Where Temple's bound loses for ¹A₁, ³A₁ and ³E in BeH₆⁸⁺ (centred octahedron, R = 1.5 bohr)

Two electrons move in the continuum around fixed nuclei: Be and H(2) are the poles of a regular octahedron and H(3), H(4), H(5) and H(6) go round its equator, all at a distance R from H(1) at its centre, where R = 1.5. In atomic units Ĥ = h₁ + h₂ + 1/r₁₂, with h = −∇²/2 − 1/r_H(1) − 4/r_Be − 1/r_H(2) − 1/r_H(3) − 1/r_H(4) − 1/r_H(5) − 1/r_H(6). Energies omit the nuclear repulsion, 5·1/1.5 + 4/1.5 + 8·1/2.1213 + 4·4/2.1213 + 2·1/3 + 4/3 ≈ 19.314. The point group is C4v, with H(1) at (0, 0, −0.45), Be at (0, 0, 1.05), H(2) at (0, 0, −1.95) and H(3) at (1.50, 0, −0.45) and the others placed by symmetry. In each of the sectors ¹A₁ (totally symmetric), ³A₁ and ³E (transforming like x), the levels are E₀ ≤ E₁ ≤ …, with each multiplet counted once. How is a trial function's residual spread over kinetic energy, and what does weighting it gain?

Bounds are rounded outwards (lower ones and ρ down, upper ones up), and gaps and percentages come from the printed numbers. Gaps, w and w·m are rounded up, and shares of ‖r‖² down.

Certified lower bounds on the levels of h include −10.910 (1a₁), −6.191 (2a₁), −5.081 (1e), −4.564 (3a₁), −4.347 (4a₁), −4.155 (2e) and −3.026 (3e). Their sums bound the levels of Ĥ, as the repulsion is positive. Bazley's projection, 1/r₁₂ ≥ (Q r₁₂ Q)⁻¹ with Q spanned by the pairs of 37 orbitals, restores part of it:

sector | some low configurations without repulsion | Bazley's E₀ ≥ | Bazley's E₁ ≥
¹A₁ | (1a₁)² −21.820, 1a₁ 2a₁ −17.101, 1a₁ 3a₁ −15.474 | −19.716 | −16.348
³A₁ | 1a₁ 2a₁ −17.101, 1a₁ 3a₁ −15.474, 1a₁ 4a₁ −15.257 | −16.404 | −14.884
³E | 1a₁ 1e −15.991, 1a₁ 2e −15.065, 1a₁ 3e −13.936 | −15.288 | −14.357

For a normalized ψ of K symmetrized correlated Gaussians, λ = ⟨Ĥ⟩ is an upper bound and r = (Ĥ − λ)ψ is the residual. If λ < ρ ≤ E₁, then (Ĥ − E₀)(Ĥ − ρ) ≥ 0, which gives Temple's E₀ ≥ λ − ‖r‖²/(ρ − λ). Even with half its kinetic energy, h is certified to stay above −24. So with T the electrons' kinetic energy and any s > 0, Ĥ + c ≥ (T + s)/2 for c = 48 + s/2. Dividing the product by Ĥ + c discounts the residual's short wavelengths, and gives the weighted bound E₀ ≥ λ − μ(ρ + c)/(ρ − λ) for a certified μ ≥ 2⟨r|(T + s)⁻¹|r⟩. Both norms are rounded up far enough to cover the rounding of λ.

Both norms come from m(t) = ⟨r|exp(−tT)|r⟩, in which kinetic energies above about 1/t are damped: ‖r‖² = m(0), and μ must be at least 2∫exp(−st)m(t)dt over t > 0. That integrand is convex, so trapezoids overestimate it, and any μ ≥ Σ w·m will do. The weight w is exp(−st) times the lengths of the intervals beside t, with 2/s for the unbounded one. Each sector's first table has m for several bases, and that sum for the largest, all rounded up. Its second compares some smaller bases' gaps with their error, estimated by the height δ of their λ above the best one.

¹A₁ has ρ = −16.348, s = 10 and c = 53:

t | m, K = 8 | m, K = 32 | m, K = 128 | w | w·m
0 | 40.2 | 8.02 | 1.15 | 2.00×10⁻⁷ | 2.30×10⁻⁷
2×10⁻⁷ | not computed | not computed | 0.113 | 1.00×10⁻⁶ | 1.13×10⁻⁷
1×10⁻⁶ | not computed | not computed | 0.0272 | 4.80×10⁻⁶ | 1.31×10⁻⁷
5×10⁻⁶ | not computed | 1.50 | 0.00698 | 1.90×10⁻⁵ | 1.33×10⁻⁷
2×10⁻⁵ | not computed | 0.462 | 0.00267 | 9.50×10⁻⁵ | 2.54×10⁻⁷
0.0001 | 9.89 | 0.134 | 0.000916 | 0.000480 | 4.40×10⁻⁷
0.0005 | 2.31 | 0.0345 | 0.000267 | 0.00190 | 5.08×10⁻⁷
0.002 | 0.685 | 0.00943 | 8.63×10⁻⁵ | 0.00932 | 8.05×10⁻⁷
0.01 | 0.124 | 0.00200 | 1.74×10⁻⁵ | 0.0435 | 7.57×10⁻⁷
0.05 | 0.0236 | 0.000377 | 2.47×10⁻⁶ | 0.116 | 2.87×10⁻⁷
0.2 | 0.00465 | 6.75×10⁻⁵ | 2.91×10⁻⁷ | 0.0474 | 1.38×10⁻⁸

The sum is at most 3.68×10⁻⁶. With μ = 3.68×10⁻⁶ and λ = −19.4687792 the gap is 3.68×10⁻⁶·36.652/3.1207792 ≤ 0.0000433, against Temple's 1.15/3.1207792 ≤ 0.369. So E₀ ∈ [−19.4688225, −19.4687792].

K | λ | δ | ‖r‖² | μ | Temple gap/δ | weighted gap/δ
2 | −19.120 | 0.349 | 119 | 0.716 | 123 | 27
4 | −19.372 | 0.0968 | 83.3 | 0.206 | 285 | 26
8 | −19.456 | 0.0128 | 40.2 | 0.0280 | 1010 | 26
16 | −19.4669 | 0.00188 | 18.3 | 0.00390 | 3121 | 24
32 | −19.46859 | 0.000189 | 8.02 | 0.000465 | 13598 | 29

³A₁ has ρ = −14.884, s = 10 and c = 53:

t | m, K = 8 | m, K = 32 | m, K = 128 | w | w·m
0 | 23.9 | 10.3 | 1.54 | 1.00×10⁻⁶ | 1.54×10⁻⁶
1×10⁻⁶ | not computed | not computed | 0.169 | 5.00×10⁻⁶ | 8.45×10⁻⁷
5×10⁻⁶ | not computed | not computed | 0.0677 | 1.90×10⁻⁵ | 1.29×10⁻⁶
2×10⁻⁵ | not computed | 2.20 | 0.0292 | 9.50×10⁻⁵ | 2.78×10⁻⁶
0.0001 | 5.70 | 0.724 | 0.00913 | 0.000480 | 4.39×10⁻⁶
0.0005 | 1.66 | 0.299 | 0.00242 | 0.00190 | 4.60×10⁻⁶
0.002 | 0.971 | 0.0993 | 0.000767 | 0.00932 | 7.15×10⁻⁶
0.01 | 0.433 | 0.0226 | 0.000173 | 0.0435 | 7.53×10⁻⁶
0.05 | 0.0788 | 0.00381 | 2.85×10⁻⁵ | 0.116 | 3.31×10⁻⁶
0.2 | 0.0122 | 0.000722 | 3.47×10⁻⁶ | 0.0474 | 1.65×10⁻⁷

The sum is at most 3.36×10⁻⁵. With μ = 3.36×10⁻⁵ and λ = −16.383145 the gap is 3.36×10⁻⁵·38.116/1.499145 ≤ 0.000855, against Temple's 1.54/1.499145 ≤ 1.03. So E₀ ∈ [−16.384000, −16.383145].

K | λ | δ | ‖r‖² | μ | Temple gap/δ | weighted gap/δ
1 | −15.092 | 1.29 | 77.9 | 1.98 | 290 | 281
2 | −16.071 | 0.312 | 75.6 | 0.552 | 204 | 57
4 | −16.281 | 0.102 | 53.4 | 0.156 | 375 | 42
8 | −16.347 | 0.0361 | 23.9 | 0.0459 | 453 | 33
16 | −16.372 | 0.0111 | 16.1 | 0.0161 | 975 | 37

³E has ρ = −14.357, s = 10 and c = 53:

t | m, K = 8 | m, K = 32 | m, K = 128 | w | w·m
0 | 23.6 | 6.57 | 1.67 | 5.00×10⁻⁶ | 8.35×10⁻⁶
5×10⁻⁶ | not computed | not computed | 0.0682 | 2.00×10⁻⁵ | 1.37×10⁻⁶
2×10⁻⁵ | not computed | 0.881 | 0.0314 | 9.50×10⁻⁵ | 2.99×10⁻⁶
0.0001 | 5.82 | 0.426 | 0.0102 | 0.000480 | 4.90×10⁻⁶
0.0005 | 1.60 | 0.157 | 0.00362 | 0.00190 | 6.88×10⁻⁶
0.002 | 0.790 | 0.0515 | 0.00148 | 0.00932 | 1.38×10⁻⁵
0.01 | 0.286 | 0.0149 | 0.000424 | 0.0435 | 1.85×10⁻⁵
0.05 | 0.0697 | 0.00290 | 9.31×10⁻⁵ | 0.116 | 1.08×10⁻⁵
0.2 | 0.0145 | 0.000415 | 1.60×10⁻⁵ | 0.0474 | 7.59×10⁻⁷

The sum is at most 6.84×10⁻⁵. With μ = 6.84×10⁻⁵ and λ = −15.26574 the gap is 6.84×10⁻⁵·38.643/0.90874 ≤ 0.00291, against Temple's 1.67/0.90874 ≤ 1.84. So E₀ ∈ [−15.26865, −15.26574].

K | λ | δ | ‖r‖² | μ | Temple gap/δ | weighted gap/δ
2 | −14.945 | 0.321 | 73.4 | 0.542 | 389 | 111
4 | −15.162 | 0.104 | 35.1 | 0.0810 | 419 | 37
8 | −15.235 | 0.0307 | 23.6 | 0.0368 | 876 | 53

At most 2.72 m(t) of ‖r‖² can lie at kinetic energies T < 1/t, so the rest lies higher. That share is shown for the largest basis, using a lower bound on its ‖r‖². The table also gives the factors by which the error and the two norms fall as K grows, and the enclosure's width relative to the ionization energy (the ion's ground energy, from a separate trial function, less this level's upper bound: −10.899 + 19.468 = 8.569 for ¹A₁, −10.899 + 16.383 = 5.484 for ³A₁, −10.899 + 15.265 = 4.366 for ³E).

sector | share of ‖r‖² | K | δ falls by | μ by | ‖r‖² by | width | seconds for the largest basis
¹A₁ | 1 − 2.72·0.113/1.14 ≥ 73% at T > 5000000 | 8 → 32 | 68 | 60 | 5.0 | 0.00051% | 80
³A₁ | 1 − 2.72·0.169/1.53 ≥ 69% at T > 1000000 | 4 → 16 | 9.2 | 9.7 | 3.3 | 0.016% | 70
³E | 1 − 2.72·0.0682/1.66 ≥ 88% at T > 200000 | 2 → 8 | 10 | 15 | 3.1 | 0.067% | 40